Classical Heisenberg spins on the body-centred tetragonal lattice, with J₁, J₂, J₄, J₅ and J₆

The infinite body-centred tetragonal lattice consists of the integer points (x, y, z) with all three coordinates even or all odd, with metric R² = x² + y² + 3z². Each site has a classical unit vector S in three dimensions, and H = Σ J Sᵢ·Sⱼ, counting each pair once, with couplings labelled by symmetry class.

class | R² | example | pairs per site
1 | 4 | (0,0,0) to (2,0,0) | 2
2 | 5 | (0,0,0) to (1,1,1) | 4
4 | 12 | (0,0,0) to (0,0,2) | 1
5 | 13 | (0,0,0) to (3,1,1) | 8
6 | 16 | (0,0,0) to (2,0,2), Δz = ±2 | 4

Bound the ground-state energy per site, E₀, for (J₁, J₂, J₄, J₅, J₆) = (8, 1, 5, 1, −4), (5, 3, −2, 2, −3), (−3, −2, −1, 1, −1) and (2, 1, 2, −2, 2).

Decimal bounds are rounded outwards (lower ones down, upper ones up). Gaps come from the printed bounds.

The Luttinger–Tisza method relaxes |S| = 1 on every site to ⟨|S|²⟩ = 1 on average. The energy is then a quadratic form in Fourier modes, so E₀ ≥ min λ(k), where λ is Λ = ½ Σ J e^(ik·r), summed over the separations r. Here k·r = ux + vy + wz.
Λ = J₁(cos 2u + cos 2v) + 4J₂ cos u cos v cos w + J₄ cos 2w + 4J₅(cos 3u cos v cos w + cos u cos 3v cos w) + 2J₆(cos 2u cos 2w + cos 2v cos 2w)

Symmetric points of the zone give:
k₁ = (0°, 0°, 0°): 2J₁ + 4J₂ + J₄ + 8J₅ + 4J₆
k₂ = (90°, 90°, 0°): J₄ − 2J₁ − 4J₆
k₃ = (90°, 0°, 90°): −J₄
k₄ = (0°, 0°, 180°): 2J₁ − 4J₂ + J₄ − 8J₅ + 4J₆
k₅ = (90°, 90°, 90°): 4J₆ − 2J₁ − J₄

For (8, 1, 5, 1, −4), in terms of each class's mean C = ⟨Sᵢ·Sⱼ⟩, the energy per site is E = 16C₁ + 4C₂ + 5C₄ + 8C₅ − 16C₆ ≥ −49. A squared sum of the spins a, b, c, … of a cluster is never negative, and averaging it over the cluster's symmetry images constrains these means. Brackets give the classes of its pairs. Elaborate squares can do better than simple ones, but are listed only where they match the best bound from λ.
On the tetrahedron a (0,0,0), b (0,2,0), c (1,1,1), d (3,1,1) [ab, cd in class 1; ac, bc in 2; ad, bd in 5], ⟨|a + b + c + d|²⟩ = 4 + 4C₁ + 4C₂ + 4C₅, so L₁ = 1 + C₁ + C₂ + C₅ ≥ 0.
On the tetrahedron a (0,0,0), b (2,0,0), c (1,−1,1), d (1,1,1) [ab, cd in 1; ac, ad, bc, bd in 2], ⟨|a + b − c − d|²⟩ = 4 + 4C₁ − 8C₂, so L₂ = 1 + C₁ − 2C₂ ≥ 0. So E + 37 = 8L₁ + 2L₂ + 6(1 + C₁) + 5(1 + C₄) + 16(1 − C₆) ≥ 0.
In floating point, λ = 17, 5, −5, −7, −37 at the symmetric points. The least found is −37, at k₅.
Coplanar spins at azimuth k·r on the site at r, with k = (90°, 90°, 90°), all at polar angle 90° (as whenever none is given), have C = (−1, 0, −1, 0, 1) and E = −37. So E₀ = −37. Relative to the size of the upper bound, the gaps were 32% (bonds) and 0 (squares). The lower bound used only ⟨|S|²⟩ = 1, so it holds for every mode. The uniform mode has eigenvalue 17, so at magnetization M, E ≥ −37 + 54M², and a field h ≥ 108, which adds −hM, saturates the spins.

For (5, 3, −2, 2, −3), E = 10C₁ + 12C₂ − 2C₄ + 16C₅ − 12C₆ ≥ −52. Better, E + 32 = 10L₁ + 2(1 + C₂) + 2(1 − C₄) + 6(1 + C₅) + 12(1 − C₆) ≥ 0.
Here λ = 24, 0, 2, −32, −20 at the symmetric points. The least found is −32, at k₄.
Collinear spins with k = (0°, 0°, 180°) have C = (1, −1, 1, −1, 1) and E = −32. So E₀ = −32. The gaps were 63% (bonds) and 0 (squares).

For (−3, −2, −1, 1, −1), E = −6C₁ − 8C₂ − C₄ + 8C₅ − 4C₆ ≥ −27.
On the parallelogram a (0,0,0), b (2,0,0), c (−1,1,1), d (1,1,1) [ab, cd in 1; ac, ad, bd in 2; bc in 5], ⟨|a − b − c + d|²⟩ = 4 − 4C₁ − 2C₂ + 2C₅, so L₃ = 2 − 2C₁ − C₂ + C₅ ≥ 0.
On the rectangle a (0,0,0), b (2,0,0), c (0,0,2), d (2,0,2) [ab, cd in 1; ac, bd in 4; ad, bc in 6], ⟨|b + c − a − d|²⟩ = 4 − 4C₁ − 4C₄ + 4C₆, so L₄ = 1 − C₁ − C₄ + C₆ ≥ 0.
On a (0,0,0), b (1,1,1), c (3,1,1), d (0,2,2) [bc in 1; ab, bd in 2; ac, cd in 5; ad in 6], ⟨|a − b + c + d|²⟩ = 4 − 2C₁ − 4C₂ + 4C₅ + 2C₆, so L₅ = 2 − C₁ − 2C₂ + 2C₅ + C₆ ≥ 0.
On a (2,0,0), b (0,2,0), c (−1,−1,1), d (1,1,1), e (0,0,2) [ad, bd, ce, de in 2; ab, cd in a further class 3, with R² = 8; ac, bc in 5; ae, be in 6], L₆ = ⟨|a + b + c − d − e|²⟩ = 5 − 4C₂ + 4C₅ − 4C₆ ≥ 0. So E + 127/10 = (12/5)L₃ + L₄ + (1/5)L₅ + (13/10)L₆ ≥ 0.
Here λ = −11, 9, 1, −11, 3 at the symmetric points. A numerical search suggests the line k = (q, q, 0). Along it, with t = cos 2q, λ = 8t² − 10t − 9, which is least at t = 5/8, where it is −97/8. The least found is −97/8, at k = (25.7°, 25.7°, 0°). A grid of N steps along each reciprocal period misses at most B(2π/N)²/8, where B sums bounds on Λ's second derivatives in those phases. With B = 88, the grids N = 8, 64, 8192 (refined only where needed, in interval arithmetic) have the least λ = −12.0711, −12.1243, −12.1250, and so prove E₀ ≥ −18.9, −12.24, −12.1251, in 0.3 s.
Coplanar spins with k = (25.7°, 25.7°, 0°) have C = (0.62388, 0.81194, 1, 0.20117, 0.62388) and E ≤ −12.1249. So −12.1251 ≤ E₀ ≤ −12.1249. The gaps were 123% (bonds), 4.7% (squares) and 0.0016% (Luttinger–Tisza, all from the grid and rounding).

For (2, 1, 2, −2, 2), E = 4C₁ + 4C₂ + 2C₄ − 16C₅ + 8C₆ ≥ −34.
On a (0,0,0), b (2,0,0), c (1,3,1), d (0,0,2), e (2,0,2) [ab, de in 1; ad, be in 4; ac, bc, cd, ce in 5; ae, bd in 6], ⟨|a + b − 2c + d + e|²⟩ = 8 + 4C₁ + 4C₄ − 16C₅ + 4C₆, so L₇ = 2 + C₁ + C₄ − 4C₅ + C₆ ≥ 0.
On the tetrahedron a (0,0,0), b (0,2,0), c (3,1,1), d (0,0,2) [ab in 1; ad in 4; ac, bc, cd in 5; bd in 6], L₈ = ⟨|a + 2b − c + d|²⟩ = 7 + 4C₁ + 2C₄ − 8C₅ + 4C₆ ≥ 0.
On the rhombus a (1,−1,−1), b (0,0,0), c (2,0,0), d (1,1,1) [bc in 1; ab, ac, bd, cd in 2; ad in 6], ⟨|a + b + c + d|²⟩ = 4 + 2C₁ + 8C₂ + 2C₆, so L₉ = 2 + C₁ + 4C₂ + C₆ ≥ 0. So E + 27/2 = 2L₄ + 3L₇ + (1/2)L₈ + L₉ ≥ 0.
Here λ = 2, −10, −2, 26, 2 at the symmetric points. A numerical search suggests the line k = (q, 180° − q, 0). Along it, with t = cos 2q, λ = 16t² + 18t − 8, which is least at t = −9/16, where it is −209/16. The least found is −13.0625, at k = (117.9°, 62.1°, 0°). With B = 144, the grids N = 8, 64, 8192 have the least λ = −12.7279, −13.0617, −13.0625, and so prove E₀ ≥ −23.9, −13.24, −13.0626, in 0.1 s.
Coplanar spins with k = (117.9°, 62.1°, 0°) have C = (−0.56208, −0.21896, 1, 0.46510, −0.56208) and E ≤ −13.0624. So −13.0626 ≤ E₀ ≤ −13.0624. The gaps were 160% (bonds), 3.4% (squares) and 0.0015% (Luttinger–Tisza, all from the grid and rounding).